Spectral gap of a quantum graph with 13 vertices and 21 wires

The wires are BE, DG, FK, GH, JK of length 1; AB, BD, DK, HI, HJ, IL of length 2; AC, AI, CF, DE, EF, FH of length 3; BC, CG, FG, JM of length 4. The Hamiltonian is −d²/dx², with ψ continuous and outgoing slopes that add up to zero at each vertex, so λ₁ = 0. Bound the gap λ₂. Then enclose the next levels.

Bounds are rounded outwards (lower ones down, upper ones up). Percentages and ratios come from the printed bounds.

Cutting IL or JM disconnects the graph, so rearrangement compares it only with an interval of the same length 51 (Nicaise): λ₂ ≥ π²/2601 ≥ 0.00379.

From above, take ψ linear on each wire, with A = −3, B = −2, C = −2, D = 0, E = −1, F = 1, G = 0, H = 1, I = −2, J = 4, K = 2, L = −2, M = 12.

wire | ℓ | ∫ψ′² | ∫ψ | ∫ψ²
AB | 2 | 1/2 | −5 | 38/3
AC | 3 | 1/3 | −15/2 | 19
AI | 3 | 1/3 | −15/2 | 19
BC | 4 | 0 | −8 | 16
BD | 2 | 2 | −2 | 8/3
BE | 1 | 1 | −3/2 | 7/3
CF | 3 | 3 | −3/2 | 3
CG | 4 | 1 | −4 | 16/3
DE | 3 | 1/3 | −3/2 | 1
DG | 1 | 0 | 0 | 0
DK | 2 | 2 | 2 | 8/3
EF | 3 | 4/3 | 0 | 1
FG | 4 | 1/4 | 2 | 4/3
FH | 3 | 0 | 3 | 3
FK | 1 | 1 | 3/2 | 7/3
GH | 1 | 1 | 1/2 | 1/3
HI | 2 | 9/2 | −1 | 2
HJ | 2 | 9/2 | 5 | 14
IL | 2 | 0 | −4 | 8
JK | 1 | 4 | 3 | 28/3
JM | 4 | 16 | 32 | 832/3
all | 51 | 517/12 | 11/2 | 1207/3

With its mean removed, λ₂ ≤ (517/12)/(1207/3 − (11/2)²/51) = 8789/81955 ≤ 0.1073.

On all such functions, ∫ψ′² − 0.102∫ψ² has the diagonal (0.8947, 1.944, 0.6907, 2.061, 1.429, 1.774, 2.16, 2.061, 1.095, 1.512, 2.364, 0.432, 0.114) and the off-diagonals −1.017 for ℓ = 1, −0.534 for ℓ = 2, −0.3843 for ℓ = 3 and −0.318 for ℓ = 4. Of its pivots 0.895, 1.63, 0.341, 1.79, −0.0028, 268, 4.21, 1.97, 1.11, 1.37, 1.62, 0.145, 0.0082, one is negative, so these functions' gap exceeds 0.102. The rest of a general ψ vanishes at the vertices, adds its energy without a cross term, and costs at least π²/16. By Cauchy–Schwarz, 1/λ₂ ≤ 1/0.102 + 16/π², so λ₂ ≥ 0.08752. Dividing the wires into equal elements, the same two arguments give:

length | nodes | lower | upper | width/upper | time
1 | 43 | 0.09384 | 0.09476 | 0.97% | 4 ms
1/2 | 94 | 0.09397 | 0.09420 | 0.24% | 9 ms
1/4 | 196 | 0.094001 | 0.094058 | 0.061% | 20 ms
1/8 | 400 | 0.094009 | 0.094024 | 0.016% | 0.1 s

On a wire of length ℓ, a solution of energy k² is fixed by its end values, which allows an exact count. The number of levels below k² is Σ⌊kℓ/π⌋ plus the number of negative Gaussian pivots of the vertex matrix with diagonal Σ cot kℓ and off-diagonals −1/sin kℓ.

Here every kℓ is below π, so only the pivots count.

k | pivots, A to M | count
0.30661 | 2.94, 5.33, 1.09, 5.88, 0.0075, −1108, 13.9, 6.48, 3.63, 4.47, 5.32, 0.498, 2.3×10⁻⁵ | 1
0.30662 | 2.94, 5.33, 1.09, 5.88, 0.0069, −1207, 13.9, 6.48, 3.63, 4.47, 5.32, 0.498, −4.5×10⁻⁵ | 2

The count alone gives 0.0940096 ≤ λ₂ ≤ 0.0940159, and its lower bound is 25 times the first one.

The same count encloses the next levels, here beside Friedlander's lower bound (nπ/102)² and the levels ((n − 1)π/51)² of an interval, which are no bound in general.

n | Friedlander | interval | lower | upper
3 | 0.00853 | 0.0152 | 0.1431 | 0.1432
4 | 0.0151 | 0.0342 | 0.1965 | 0.1966
5 | 0.0237 | 0.0607 | 0.2562 | 0.2563
6 | 0.0341 | 0.0949 | 0.4017 | 0.4018
7 | 0.0464 | 0.137 | 0.4509 | 0.4511
8 | 0.0607 | 0.186 | 0.5180 | 0.5181
9 | 0.0768 | 0.243 | 0.5765 | 0.5766
10 | 0.0948 | 0.307 | 0.6838 | 0.6839
11 | 0.114 | 0.379 | 0.8168 | 0.8169
12 | 0.136 | 0.459 | 0.9094 | 0.9095